Bazley's projection for a perturbed oscillator in three dimensions

(a) A particle in three dimensions has H = −∇² + V with V = V₀ + P, V₀ = 4r² and P = 4r⁴/(r² + 4) (ħ²/2m = 1). E₀ is its lowest energy with angular momentum ℓ = 1. Bound E₀ from below using only matrix elements of 1/P.
(b) As in (a), with P = 6r⁴/(r² + 4).
(c) As in (a), with P = 12r⁴/(r² + 4).

Bounds are rounded outwards (lower ones down, upper ones up). Gaps and percentages come from the rounded numbers as printed.

(a) Writing ψ = rYf(r), with Y a spherical harmonic, makes f a radial function in 5 dimensions, with ∇²f = f″ + 4f′/r and weight r⁴.

With V₀ alone the levels are eₙ = 2(4n + 5), so E₀ ≥ 10. As P > 0, Cauchy–Schwarz gives P ≥ Σ|φᵢ⟩(M⁻¹)ᵢⱼ⟨φⱼ| over the first few eigenfunctions, with Mᵢⱼ = (φᵢ, φⱼ/P). This leaves all other levels unmoved. Here 1/P = 1/(4r²) + 1/r⁴. In units of ‖φ₀‖², integrals are averages over e^(−2r²), with ⟨rⁿ⁺²⟩/⟨rⁿ⟩ = (n + 5)/4.

Start with φ₀ = e^(−r²):
  M₀₀ = ⟨1/r⁴ + 1/(4r²)⟩ = 16/3 + 1/3 = 17/3
The lowest level moves to 10 + 3/17 = 173/17, which is under e₁ = 18 and so bounds E₀.

Add φ₁ = (1 − 4r²/5)e^(−r²), of energy 18 and squared norm 2/5:
  M₀₁ = ⟨1/r⁴ − 11/(20r²) − 1/5⟩ = 16/3 − 11/15 − 1/5 = 22/5
  M₁₁ = ⟨1/r⁴ − 27/(20r²) + 6/25 + 4r²/25⟩ = 16/3 − 9/5 + 6/25 + 1/5 = 298/75
On this span the operator is diag(e) + M⁻¹diag(‖φ‖²) = [[3997/355, −198/355], [−99/71, 1329/71]]. Its characteristic equation 355E² − 10642E + 74541 = 0 has no root below 11.156, which is under e₂ = 26 and so bounds E₀.

Upper bound. Take f = (4 + r²)φ with φ = e^(−4r²/3), where the prefactor cancels the denominator of P. Averaging over the normalized φ², ⟨rⁿ⁺²⟩/⟨rⁿ⟩ = 3(n + 5)/16, so ⟨r²⟩ = 15/16, ⟨r⁴⟩ = 315/256 and ⟨r⁶⟩ = 8505/4096. Then
  norm = ⟨r⁴ + 8r² + 16⟩ = 315/256 + 15/2 + 16 = 6331/256
  kinetic = ⟨64r⁶/9 + 416r⁴/9 + 676r²/9⟩ = 945/64 + 455/8 + 845/12 = 27275/192
  potential = ⟨8r⁶ + 48r⁴ + 64r²⟩ = 8505/512 + 945/16 + 60 = 69465/512
and E₀ ≤ (27275/192 + 69465/512)/(6331/256) = 32815/2922 < 11.231.

So 11.156 ≤ E₀ ≤ 11.231, a gap of 6.1% of the shift that P causes (1.22). Numerically (uncertified) E₀ ≈ 11.2193. On the same scale the lower bounds 10.000, 10.176 and 11.156 miss it by 100%, 86% and 5.2%, and the upper by 0.96%.

(b) With V₀ alone the levels are eₙ = 2(4n + 5), so E₀ ≥ 10. Here 1/P = 1/(6r²) + 2/(3r⁴).

Start with φ₀ = e^(−r²):
  M₀₀ = ⟨2/(3r⁴) + 1/(6r²)⟩ = 32/9 + 2/9 = 34/9
The lowest level moves to 10 + 9/34 = 349/34, which is under e₁ = 18 and so bounds E₀.

Add φ₁ = (1 − 4r²/5)e^(−r²), of energy 18 and squared norm 2/5:
  M₀₁ = ⟨2/(3r⁴) − 11/(30r²) − 2/15⟩ = 32/9 − 22/45 − 2/15 = 44/15
  M₁₁ = ⟨2/(3r⁴) − 9/(10r²) + 4/25 + 8r²/75⟩ = 32/9 − 6/5 + 4/25 + 2/15 = 596/225
On this span the operator is diag(e) + M⁻¹diag(‖φ‖²) = [[8441/710, −297/355], [−297/142, 2709/142]]. Its characteristic equation 1420E² − 43972E + 319581 = 0 has no root below 11.653, which is under e₂ = 26 and so bounds E₀.

Upper bound. Take f = (4 + r²)φ with φ = e^(−3r²/2), where the prefactor cancels the denominator of P. Averaging over the normalized φ², ⟨rⁿ⁺²⟩/⟨rⁿ⟩ = (n + 5)/6, so ⟨r²⟩ = 5/6, ⟨r⁴⟩ = 35/36 and ⟨r⁶⟩ = 35/24. Then
  norm = ⟨r⁴ + 8r² + 16⟩ = 35/36 + 20/3 + 16 = 851/36
  kinetic = ⟨9r⁶ + 60r⁴ + 100r²⟩ = 105/8 + 175/3 + 250/3 = 3715/24
  potential = ⟨10r⁶ + 56r⁴ + 64r²⟩ = 175/12 + 490/9 + 160/3 = 4405/36
and E₀ ≤ (3715/24 + 4405/36)/(851/36) = 19955/1702 < 11.725.

So 11.653 ≤ E₀ ≤ 11.725, a gap of 4.2% of the shift that P causes (1.72). Numerically (uncertified) E₀ ≈ 11.7181. On the same scale the lower bounds 10.000, 10.264 and 11.653 miss it by 100%, 85% and 3.8%, and the upper by 0.40%.

(c) With V₀ alone the levels are eₙ = 2(4n + 5), so E₀ ≥ 10. Here 1/P = 1/(12r²) + 1/(3r⁴).

Start with φ₀ = e^(−r²):
  M₀₀ = ⟨1/(3r⁴) + 1/(12r²)⟩ = 16/9 + 1/9 = 17/9
The lowest level moves to 10 + 9/17 = 179/17, which is under e₁ = 18 and so bounds E₀.

Add φ₁ = (1 − 4r²/5)e^(−r²), of energy 18 and squared norm 2/5:
  M₀₁ = ⟨1/(3r⁴) − 11/(60r²) − 1/15⟩ = 16/9 − 11/45 − 1/15 = 22/15
  M₁₁ = ⟨1/(3r⁴) − 9/(20r²) + 2/25 + 4r²/75⟩ = 16/9 − 3/5 + 2/25 + 1/15 = 298/225
On this span the operator is diag(e) + M⁻¹diag(‖φ‖²) = [[4891/355, −594/355], [−297/71, 1431/71]]. Its characteristic equation 355E² − 12046E + 96093 = 0 has no root below 12.82, which is under e₂ = 26 and so bounds E₀.

Upper bound. Take f = (4 + 3r² + r⁴/2)φ with φ = e^(−2r²), where the prefactor cancels the denominator of P. Averaging over the normalized φ², ⟨rⁿ⁺²⟩/⟨rⁿ⟩ = (n + 5)/8, so ⟨r²⟩ = 5/8, ⟨r⁴⟩ = 35/64, ⟨r⁶⟩ = 315/512, ⟨r⁸⟩ = 3465/4096 and ⟨r¹⁰⟩ = 45045/32768. Then
  norm = ⟨r⁸/4 + 3r⁶ + 13r⁴ + 24r² + 16⟩ = 3465/16384 + 945/512 + 455/64 + 15 + 16 = 658089/16384
  kinetic = ⟨4r¹⁰ + 40r⁸ + 140r⁶ + 200r⁴ + 100r²⟩ = 45045/8192 + 17325/512 + 11025/128 + 875/8 + 125/2 = 2435845/8192
  potential = ⟨4r¹⁰ + 36r⁸ + 112r⁶ + 144r⁴ + 64r²⟩ = 45045/8192 + 31185/1024 + 2205/32 + 315/4 + 40 = 1831805/8192
and E₀ ≤ (2435845/8192 + 1831805/8192)/(658089/16384) < 12.970.

So 12.820 ≤ E₀ ≤ 12.970, a gap of 5.1% of the shift that P causes (2.97). Numerically (uncertified) E₀ ≈ 12.9680. On the same scale the lower bounds 10.000, 10.529 and 12.820 miss it by 100%, 82% and 5.0%, and the upper by 0.067%.